Ground-state bootstrap of a soft mode with two components

On the whole of ℝ², with ħ = 1, H = ½(p_x² + p_y²) + V and
  V = −(x² + y²) + 0.25(x² + y²)² + x²y² + 0.1(x² + y²)³.
Bound the ground energy E₀ on both sides.

Bounds, including derived ones, are rounded outwards (lower ones down, upper ones up). Widths and growth factors come from the printed numbers, and keep two significant digits.

Expanded, V = 0.1x⁶ + 0.3x⁴y² + 0.3x²y⁴ + 0.1y⁶ + 0.25x⁴ + 1.5x²y² + 0.25y⁴ − x² − y². The ground state is invariant under y → −y, x → −x and (x, y) → (y, x). The partial derivatives of V are
  V_x = 0.6x⁵ + 1.2x³y² + 0.6xy⁴ + x³ + 3xy² − 2x
  V_y = 0.6x⁴y + 1.2x²y³ + 0.6y⁵ + 3x²y + y³ − 2y
Stationarity, ⟨[H, O]⟩ = 0, gives
  O = xp_x: ⟨p_x²⟩ = 0.6⟨x⁶⟩ + 1.2⟨x⁴y²⟩ + 0.6⟨x²y⁴⟩ + ⟨x⁴⟩ + 3⟨x²y²⟩ − 2⟨x²⟩
So E₀ = ⟨ε⟩, with ε = 0.4x⁶ + 1.2x⁴y² + 1.2x²y⁴ + 0.4y⁶ + 0.75x⁴ + 4.5x²y² + 0.75y⁴ − 2x² − 2y².

Every state has ⟨O†O⟩ ≥ 0, and the ground state also has ⟨O†[H, O]⟩ ≥ 0, as O cannot lower its energy. For O = ∂_x + W, with a polynomial W, these are ⟨P⟩ ≥ 0 and ⟨N⟩ ≥ 0, where
  P = xV_x + W² − W_x, N = ½V_xx − 2WV_x + 0.5|∇W|², and likewise in the other variables.

From below:
  O = ∂_x + 0.54x + 0.3x³ + 0.59xy²: P₁ = 0.69x⁶ + 1.554x⁴y² + 0.9481x²y⁴ + 1.324x⁴ + 3.6372x²y² − 2.6084x² − 0.59y² − 0.54
  O = ∂_y + 0.54y + 0.59x²y + 0.3y³: P₂ = 0.9481x⁴y² + 1.554x²y⁴ + 0.69y⁶ + 3.6372x²y² + 1.324y⁴ − 0.59x² − 2.6084y² − 0.54
  ε − 0.5P₁ − 0.5P₂ = 0.055x⁶ − 0.05105x⁴y² − 0.05105x²y⁴ + 0.055y⁶ + 0.088x⁴ + 0.8628x²y² + 0.088y⁴ − 0.4008x² − 0.4008y² + 0.54
This equals 0.27 + 0.204x²y² + Σ vᵀGv, where the positive pivots of G's Gaussian elimination show that it is a sum of squares:
  v = (y², x², 1), G = [0.2104, 0.2096, −0.2348; 0.2096, 0.2104, −0.2348; −0.2348, −0.2348, 0.27], pivots ≈ 0.21, 0.0016, 0.0075
  v = (xy², x³, x), G = [0.05655, −0.053825, 0.0599; −0.053825, 0.055, −0.0612; 0.0599, −0.0612, 0.0688], pivots ≈ 0.057, 0.0038, 7.0×10⁻⁴
  v = (y³, x²y, y), G = [0.055, −0.0538, −0.0612; −0.0538, 0.0566, 0.0599; −0.0612, 0.0599, 0.0688], pivots ≈ 0.055, 0.0040, 7.0×10⁻⁴
Hence E₀ ≥ 0.27.

From above:
  O = ∂_x + 3x: N₃ = −3.6x⁶ − 7.2x⁴y² − 3.6x²y⁴ − 4.5x⁴ − 16.2x²y² + 0.3y⁴ + 13.5x² + 1.5y² + 3.5
  O = ∂_y + 3y: N₄ = −3.6x⁴y² − 7.2x²y⁴ − 3.6y⁶ + 0.3x⁴ − 16.2x²y² − 4.5y⁴ + 1.5x² + 13.5y² + 3.5
  −ε − 0.13N₃ − 0.13N₄ = 0.068x⁶ + 0.204x⁴y² + 0.204x²y⁴ + 0.068y⁶ − 0.204x⁴ − 0.288x²y² − 0.204y⁴ + 0.05x² + 0.05y² − 0.91
This equals −1.11 + Σ vᵀGv:
  v = (y², x², 1), G = [0.052, 0.051, −0.0965; 0.051, 0.054, −0.0985; −0.0965, −0.0985, 0.2], pivots ≈ 0.052, 0.0040, 0.017
  v = (xy², x³, x), G = [0.204, 0.102, −0.195; 0.102, 0.068, −0.129; −0.195, −0.129, 0.247], pivots ≈ 0.20, 0.017, 0.0022
  v = (y³, y), G = [0.068, −0.128; −0.128, 0.243], pivots ≈ 0.068, 0.0021
Hence E₀ ≤ 1.11.

From below:
  O = ∂_x + 0.4x + 0.44x³ + 0.84xy²: P₅ = 0.7936x⁶ + 1.9392x⁴y² + 1.3056x²y⁴ + 1.352x⁴ + 3.672x²y² − 3.16x² − 0.84y² − 0.4
  O = ∂_x + 0.67x + 0.1x³ + 1.2xy²: N₆ = −0.12x⁸ − 1.68x⁶y² − 3x⁴y⁴ − 1.44x²y⁶ − 1.004x⁶ − 4.608x⁴y² − 8.004x²y⁴ + 0.605x⁴ + 5.82x²y² + 1.02y⁴ + 4.381x² + 2.304y² − 0.77555
  O = ∂_y + 0.4y + 0.84x²y + 0.44y³: P₇ = 1.3056x⁴y² + 1.9392x²y⁴ + 0.7936y⁶ + 3.672x²y² + 1.352y⁴ − 0.84x² − 3.16y² − 0.4
  O = ∂_y + 0.67y + 1.2x²y + 0.1y³: N₈ = −1.44x⁶y² − 3x⁴y⁴ − 1.68x²y⁶ − 0.12y⁸ − 8.004x⁴y² − 4.608x²y⁴ − 1.004y⁶ + 1.02x⁴ + 5.82x²y² + 0.605y⁴ + 2.304x² + 4.381y² − 0.77555
  ε − 0.534P₅ − 0.0192N₆ − 0.534P₇ − 0.0192N₈ = 0.002304x⁸ + 0.059904x⁶y² + 0.1152x⁴y⁴ + 0.059904x²y⁶ + 0.002304y⁸ − 0.0045056x⁶ − 0.2905728x⁴y² − 0.2905728x²y⁴ − 0.0045056y⁶ − 0.003168x⁴ + 0.354816x²y² − 0.003168y⁴ + 0.007648x² + 0.007648y² + 0.45698112
This equals 0.452 + Σ vᵀGv:
  v = (y⁴, x⁴, y², x², 1), G = [0.002304, −0.00102, −0.0044738, 0.0038136, −0.001284; −0.00102, 0.002304, 0.0038136, −0.0044738, −0.001284; −0.0044738, 0.0038136, 0.011104, −0.010192, −0.000058; 0.0038136, −0.0044738, −0.010192, 0.011104, −0.000058; −0.001284, −0.001284, −0.000058, −0.000058, 0.00498112], pivots ≈ 0.0023, 0.0019, 6.0×10⁻⁴, 6.0×10⁻⁴, 6.1×10⁻⁴
  v = (x³, x), G = [0.004442, −0.005852; −0.005852, 0.007764], pivots ≈ 0.0044, 5.4×10⁻⁵
  v = (y³, y), G = [0.004442, −0.005852; −0.005852, 0.007764], pivots ≈ 0.0044, 5.4×10⁻⁵
  v = (xy³, x³y, xy), G = [0.059904, 0.05862, −0.1491; 0.05862, 0.059904, −0.1491; −0.1491, −0.1491, 0.3752], pivots ≈ 0.060, 0.0025, 7.2×10⁻⁵
Hence E₀ ≥ 0.452.

Give weight 1 to x and y and weight 3 to each momentum. Both conditions, for all O up to a total weight, and stationarity, for products of two such O, form a semidefinite program in the moments. Its least and greatest ⟨H⟩ bound E₀, and its duals are checked exactly. The width between the bounds is relative to the zero-point energy, E₀ − min V ≈ 1.15.

constraints | free moments | lower | upper | width | seconds
⟨V⟩ with position moments only | 5 | −0.6677 | none | — | 0.02
weight 3, without ⟨O†[H, O]⟩ ≥ 0 | 5 | 0.281 | none | — | 0.02
weight 3 (12 operators) | 7 | 0.281 | 0.987 | 0.61 | 0.04
weight 4 (21 operators) | 12 | 0.4730 | 0.541 | 0.059 | 0.07
weight 5 (33 operators) | 18 | 0.48158 | 0.4868 | 0.0045 | 0.1
weight 6 (51 operators) | 24 | 0.482213 | 0.48246 | 2.1×10⁻⁴ | 0.2
weight 7 (75 operators) | 33 | 0.48223262 | 0.48223279 | 1.5×10⁻⁷ | 0.5

Trial states give E₀ ≤ 0.530 (Hartree product) and E₀ ≤ 0.48223267 (44 oscillator states a variable). The bootstrap's upper bound passes the first at weight 5.

With constraints left out at weight 5, each bound's distance from the opposite end of the best interval, [0.48223262, 0.48223267], grows by the factor in brackets:

restriction | lower | upper
momenta appear in no product | 0.4731 (×14) | 0.909 (×93)
no O above weight 3 mixes variables | 0.460 (×34) | 0.768 (×63)
⟨O†O⟩ only without momenta | −0.098 (×890) | 0.719 (×52)
⟨O†[H, O]⟩ ≥ 0 only to weight 4, stationarity kept | 0.4764 (×8.9) | 0.4921 (×2.2)
⟨O†O⟩ only to weight 4 | 0.4803 (×3.0) | 0.530 (×10)

The same constraints bound other means. The further columns are uncertified.

mean of | certified at weight 5 | a loose optimum at weight 3, without ⟨O†[H, O]⟩ ≥ 0 | Hartree product state
x² | [0.4118, 0.4182] | 0.56 | 0.39
x²y² | [0.1335, 0.1366] | 0 within 10⁻⁴ | 0.15
x⁴ | [0.4431, 0.4525] | 0.64 | 0.39
p_x² | [0.6686, 0.6746] | 0.70 | 0.68

O = x − 0.08x³ − 0.14xy² has zero mean, ⟨O[H, O]⟩ ≤ 0.3705 and ⟨O²⟩ ≥ 0.3124, so E₁ − E₀ ≤ 1.186 (diagonalization gives 1.167). The variance of x is at least 0.411, so the dipole sum rule makes its polarizability at least 4 × 0.411² ≥ 0.675. The harmonic approximation min V + ½Σω, with min V ≈ −0.668 and ω ≈ 1.53, 2.38, gives 1.287, which is provably too high.